Ising model on the simple cubic lattice, with J₁, J₂ and Y

The infinite simple cubic lattice consists of the integer points (x, y, z), with metric R² = x² + y² + z². Each site has a spin σ = ±1, and H = Σ J σᵢσⱼ + Σ Y σᵢσⱼσₖσₗ, counting each pair once, with couplings labelled by symmetry class. Y acts on every image of the tetrahedron (0,0,0), (1,0,0), (1,1,0), (0,0,1) (24 per site).

class | R² | example | pairs per site
1 | 1 | (0,0,0) to (1,0,0) | 3
2 | 2 | (0,0,0) to (1,1,0) | 6

Bound the ground-state energy per site, E₀, for (J₁, J₂, Y) = (5, 4, −1), (3, 1, 1), (12, −1, 1), (−2, −1, 1) and (3, 1, −1).

With spatial averages C = ⟨σᵢσⱼ⟩ and U = ⟨σᵢσⱼσₖσₗ⟩, the energy per site is E = 3J₁C₁ + 6J₂C₂ + 24YU. An inequality that holds in every state of a small cluster can be averaged over all the cluster's symmetry images. That makes it a linear constraint on these moments in any configuration, periodic or not. Below, a, b, c, … are the values on a cluster's sites, in order, and brackets give the classes of their pairs. Each step adds a constraint that the last optimum violates, and minimizes E again. The steps were picked from a wider search, with the final certificate known.

For (5, 4, −1), E = 15C₁ + 24C₂ − 24U. Term by term, E ≥ −63 at the moments (C₁, C₂, U) = (−1, −1, 1).
On the equilateral triangle a (1,0,0), b (0,1,0), c (0,0,1) [all pairs in class 2], ⟨(a+b+c)²⟩ = 3 + 6C₂ ≥ 1, as the sum is odd, so L₁ = 1 + 3C₂ ≥ 0. It was −2 at the last optimum; now linear programming gives E ≥ −47 at (−1, −1/3, 1).
On the right triangle a (0,0,0), b (1,0,0), c (0,1,0) [ab, ac in class 1; bc in 2], (a+b+c)² ≥ 1 gives L₂ = 1 + 2C₁ + C₂ ≥ 0. It was −4/3; now E ≥ −37 at (−1/3, −1/3, 1).
On a (0,0,0), b (1,0,0), c (0,1,0), d (1,1,0), e (0,0,1), add these lines, whose means follow the arrows:
  bc → C₂
  −(abde + acde) → −2U
Over 2⁵ states the least sum is −1, so L₃ = 1 + C₂ − 2U ≥ 0. It was −4/3; now E ≥ −21 at (−1/3, −1/3, 1/3).
On the sites of L₃, add:
  ab + ac + bd + cd → 4C₁
  2bc + be + ce → 4C₂
  −(abde + acde) → −2U
Over 2⁵ states the least sum is −2, so L₄ = 1 + 2C₁ + 2C₂ − U ≥ 0. It was −2/3; now E ≥ −16 at (0, −1/3, 1/3).
The certificate is E + 16 = (1/4)L₁ + (33/4)L₃ + (15/2)L₄, in which no term is negative. From above, a search of periodic cells suggests σ = −1 only at (0,0,0), (1,0,0), (0,1,0), (0,1,1), with periods (2,0,0), (0,2,0), (0,0,2) (8-site cell). Per cell 12 of 24 and 32 of 48 pairs are antiparallel, which matches the optimum, so E₀ = −16.
Relative to the ordering energy (a uniformly random configuration’s energy minus this one’s), 16, the gap went 294%, 194%, 131%, 31%, 0, and dropping one constraint reopens it to 3.1% (L₁), 69% (L₃) or 31% (L₄). For general couplings the multipliers are (8J₂ + 16Y − 3J₁)/4 on L₁, (−3J₁ − 48Y)/4 on L₃ and 3J₁/2 on L₄. Varying Y alone, the proof holds for −17/16 ≤ Y ≤ −5/16. Below −17/16 the structure is beaten by σ = −1 only where x + y + z ≡ 0 mod 2 (2-site cell, rock-salt order), with moments (−1, 1, 1). Above −5/16 it is beaten by σ = −1 only where y + z ≡ 0 mod 2 (2-site cell), with moments (−1/3, −1/3, −1/3).

For (3, 1, 1), E = 9C₁ + 6C₂ + 24U. With L₁ to L₄, E ≥ −29 at (−1/3, −1/3, −1).
On the tetrahedron a (0,0,0), b (1,0,0), c (1,1,0), d (0,0,1), add:
  ad + bc → 2C₁
  abcd → U
Over 2⁴ states the least sum is −1, so L₅ = 1 + 2C₁ + U ≥ 0. It was −2/3; now E ≥ −26 at (0, −1/3, −1).
On the sites of L₅, add:
  ac + bd → 2C₂
  abcd → U
Over 2⁴ states the least sum is −1, so L₆ = 1 + 2C₂ + U ≥ 0. It was −2/3; now E ≥ −24 at (0, 0, −1).
On a (0,0,0), b (1,0,0), c (0,1,0), d (1,1,0), e (0,0,1), f (1,0,1), add:
  abcf + abde + acde + acef + bcdf + bdef → 6U
Over 2⁶ states the least sum is −2, so L₇ = 1 + 3U ≥ 0. It was −2; now E ≥ −13 at (−1/3, −1/3, −1/3).
The certificate is E + 13 = 2L₁ + (9/2)L₅ + (13/2)L₇. Take σ = −1 only where y + z ≡ 0 mod 2 (2-site cell). Per cell 4 of 6 and 8 of 12 pairs are antiparallel, which matches the optimum, so E₀ = −13.
Relative to the ordering energy, 13, the gap went 123%, 100%, 85%, 0, and dropping one constraint reopens it to 85% (L₇). Dropping just L₁ or L₅ costs nothing. As C₁ = −1/3 + (1/2)L₅ − (1/6)L₇, any configuration within ε of E₀ has −1/3 − (1/39)ε ≤ C₁ ≤ −1/3 + (1/9)ε.

For (12, −1, 1), E = 36C₁ − 6C₂ + 24U. With L₁ to L₇, E ≥ −26 at (−1/3, 1, −1/3).
On the sites of L₅, add:
  −(ac + bd) → −2C₂
  abcd → U
Over 2⁴ states the least sum is −1, so L₈ = 1 − 2C₂ + U ≥ 0. It was −4/3; now E ≥ −22 at (−1/3, 1/3, −1/3).
On a (0,0,0), b (1,0,0), c (0,1,0), d (1,1,0), e (0,0,1), f (1,0,1), g (0,1,1), add:
  3(bd + bf + cd + cg + ef + eg) + 2(ab + ac + ae) → 24C₁
  −2(bc + be + ce) → −6C₂
  3(abcf + abcg + abde + abeg + acde + acef + bcdf + bcdg + bdef + befg + cdeg + cefg) → 36U
Over 2⁷ states the least sum is −18, so L₉ = 3 + 4C₁ − C₂ + 6U ≥ 0. It was −2/3; now E ≥ −150/7 at (−3/7, 3/7, −1/7).
On the cube a (0,0,0), b (1,0,0), c (0,1,0), d (1,1,0), e (0,0,1), f (1,0,1), g (0,1,1), k (1,1,1), add:
  8(ab + ac + ae + bd + bf + cd + cg + dk + ef + eg + fk + gk) → 96C₁
  −4(ad + af + ag + bc + be + bk + ce + ck + df + dg + ek + fg) → −48C₂
  7(abcf + abcg + abde + abdk + abeg + abfk + acde + acdk + acef + acgk + aefk + aegk + bcdf + bcdg + bdef + bdgk + befg + bfgk + cdeg + cdfk + cefg + cfgk + defk + degk) → 168U
Over 2⁸ states the least sum is −72, so L₁₀ = 3 + 4C₁ − 2C₂ + 7U ≥ 0. It was −4/7; now E ≥ −21 at (−1/2, 1/2, 0).
The certificate is E + 21 = (33/2)L₅ + (9/4)L₈ + (3/4)L₁₀. Take σ = −1 only at (0,0,0), (1,1,0), (1,0,1), with periods (2,0,0), (0,2,0), (0,0,2) (8-site cell). Per cell 18 of 24 and 12 of 48 pairs are antiparallel, which matches the optimum, so E₀ = −21.
Relative to the ordering energy, 21, the gap went 24%, 4.8%, 2.0%, 0, and dropping one constraint reopens it to 31% (L₅), 8.6% (L₈) or 2.0% (L₁₀). For general couplings the multipliers are (9J₁ − 6J₂ − 48Y)/4 on L₅, (3J₁ − 30J₂ − 48Y)/8 on L₈ and (6J₂ + 48Y − 3J₁)/8 on L₁₀. Varying Y alone, the proof holds for 7/8 ≤ Y ≤ 11/8. Below 7/8 the structure is beaten by σ = −1 only where x + y + z ≡ 0 mod 2 (2-site cell, rock-salt order), with moments (−1, 1, 1). Above 11/8 it is beaten by σ = −1 only where y + z ≡ 0 mod 2 (2-site cell), with moments (−1/3, −1/3, −1/3).

For (−2, −1, 1), E = −6C₁ − 6C₂ + 24U. With L₁ to L₁₀, E ≥ −16 at (1, 1/3, −1/3).
On the sites of L₅, add:
  −(ad + bc) → −2C₁
  abcd → U
Over 2⁴ states the least sum is −1, so L₁₁ = 1 − 2C₁ + U ≥ 0. It was −4/3; now E ≥ −12 at (1/3, 1/3, −1/3).
On the sites of L₉, add:
  −2(ab + ac + ae) − 3(bd + bf + cd + cg + ef + eg) → −24C₁
  −2(bc + be + ce) → −6C₂
  3(abcf + abcg + abde + abeg + acde + acef + bcdf + bcdg + bdef + befg + cdeg + cefg) → 36U
Over 2⁷ states the least sum is −18, so L₁₂ = 3 − 4C₁ − C₂ + 6U ≥ 0. It was −2/3; now E ≥ −11 at (1/6, 1/3, −1/3).
On the sites of L₁₀, add:
  −8(ab + ac + ae + bd + bf + cd + cg + dk + ef + eg + fk + gk) → −96C₁
  −4(ad + af + ag + bc + be + bk + ce + ck + df + dg + ek + fg) → −48C₂
  7(abcf + abcg + abde + abdk + abeg + abfk + acde + acdk + acef + acgk + aefk + aegk + bcdf + bcdg + bdef + bdgk + befg + bfgk + cdeg + cdfk + cefg + cfgk + defk + degk) → 168U
Over 2⁸ states the least sum is −72, so L₁₃ = 3 − 4C₁ − 2C₂ + 7U ≥ 0. It was −2/3; now E ≥ −10 at (0, 1/3, −1/3).
The certificate is E + 10 = 4L₇ + (3/2)L₈ + (3/2)L₁₃. Take σ = +1 only where 2x + 2y + z ≡ 0 mod 4 (4-site cell). Per cell 6 of 12 and 8 of 24 pairs are antiparallel, which matches the optimum, so E₀ = −10.
Relative to the ordering energy, 10, the gap went 60%, 20%, 10%, 0, and dropping one constraint reopens it to 5.0% (L₇) or 10% (L₁₃). Dropping just L₈ costs nothing. The simpler choice of σ = −1 only where z ≡ 0 mod 2 (2-site cell) has moments (1/3, −1/3, −1/3), so the certificate's nonzero term is L₈ = 4/3, and it lies (3/2)·(4/3) = 2 above the lower bound.

For (3, 1, −1), E = 9C₁ + 6C₂ − 24U. With L₁ to L₁₃, E ≥ −27 at (−1, 1, 1).
The certificate is E + 27 = 3L₄ + 3(1 + C₁) + 21(1 − U). Take σ = −1 only where x + y + z ≡ 0 mod 2 (2-site cell, rock-salt order). Per cell 6 of 6 and 0 of 12 pairs are antiparallel, which matches the optimum, so E₀ = −27.
The simpler choice of σ = +1 everywhere has moments (1, 1, 1), so the certificate's nonzero terms are L₄ = 4 and 1 + C₁ = 2, and it lies 3·4 + 3·2 = 18 above the lower bound.

The searches whose results were kept took 2 s.